A Delsarte–Yudin test of the axes through an eigenspace embedding of the point graph of a generalized quadrangle of order (8, 4) as a ground state of 1/r² on ℝP¹¹⁹

N = 297 undirected axes in ℝ¹²⁰ act as classical particles. Two at an angle θ have the distance r = sin θ. The energy E sums 1/r² over all 43956 pairs, and E₀ is its minimum. The candidate is the axes through the vertices of the point graph of a generalized quadrangle of order (8, 4), which is distance-regular with intersection array {40, 32; 1, 5}, projected on the eigenspace 7 of its adjacency matrix and normalized.

Bounds are rounded outwards (lower ones down, upper ones up). Unlike other decimals, differences from a bound (also as percentages) use its printed value.

A vertex has 40, 256 others at graph distances 1, 2. The eigenvalue equation for the inner products t_i at distance i reads 40t₁ = 7, 1 + 7t₁ + 32t₂ = 7t₁, so they are 7/40, −1/32. Their squares sum to 99/40 over all vertices, which confirms the dimension 297/(99/40) = 120. For axes these inner products are squared.

With t = cos²θ, a pair has f(t) = 1/(1 − t). The zonal polynomials of ℝP¹¹⁹ are P₁ = (120t − 1)/119, P₂ = (15128t² − 732t + 3)/14399, P₃ = (666624t³ − 78120t² + 1860t − 5)/590359, … Decimals are calculated from unrounded values, and then rounded.
t | partners n | f | P₁ | P₂ | P₃
1/1024 | 256 | 1024/1023 | −113/15232 | 2491/15597568 | −5.5178×10⁻⁶
49/1600 | 40 | 1600/1551 | 107/4760 | −0.00036316 | −3.6556×10⁻⁶
So E/N = ½ Σ n f = 2384128/16027. The candidate's structure factors S_k = 1 + Σ n P_k are S₁ = 0, S₂ = 1.0264, S₃ = 0.99844, so it's a 1-design. Any configuration's S_k are sums of squares, and for h = Σ c_k P_k,
2E/N = 297c₀ − h(1) + Σ n (f − h) + Σ_(k≥1) c_k S_k.
A bound needs h ≤ f and c₁, c₂, … ≥ 0.

Interpolating f at its own 1/1024, 1/1024, 49/1600, 49/1600 gives Newton coefficients 1024/1023, 1.001956, 1.0336103, 1.0662647, and h = 1.0085468 + 1.0426439 P₁ + 1.0696705 P₂ + 0.94427884 P₃. It proves E₀/N ≥ 147.736, and misses the candidate by (c₂S₂ + c₃S₃)/2 ≈ 1.02.

With S₁ = 0 the 296 partners have the mean t = 59/11840, so Jensen's inequality suggests a tangent nearby. At t = 1/200, f = 200/199 and f′ = 40000/39601, so the tangent is h = 119800/118803 + (119000/118803) P₁. The slack f − h = (40000/39601)(t − 1/200)²/(1 − t) is nonnegative on [0, 1). Hence E₀/N ≥ (297c₀ − h(1))/2 = (297 × 119800/118803 − 400/199)/2, and
148.7411 ≤ E₀/N ≤ 148.7570.

These bounds differ by 0.0159, which is 3.1% of the 0.508 saved over random positions. Of the slack, 13.3% comes from t = 1/1024 and 86.7% from t = 49/1600.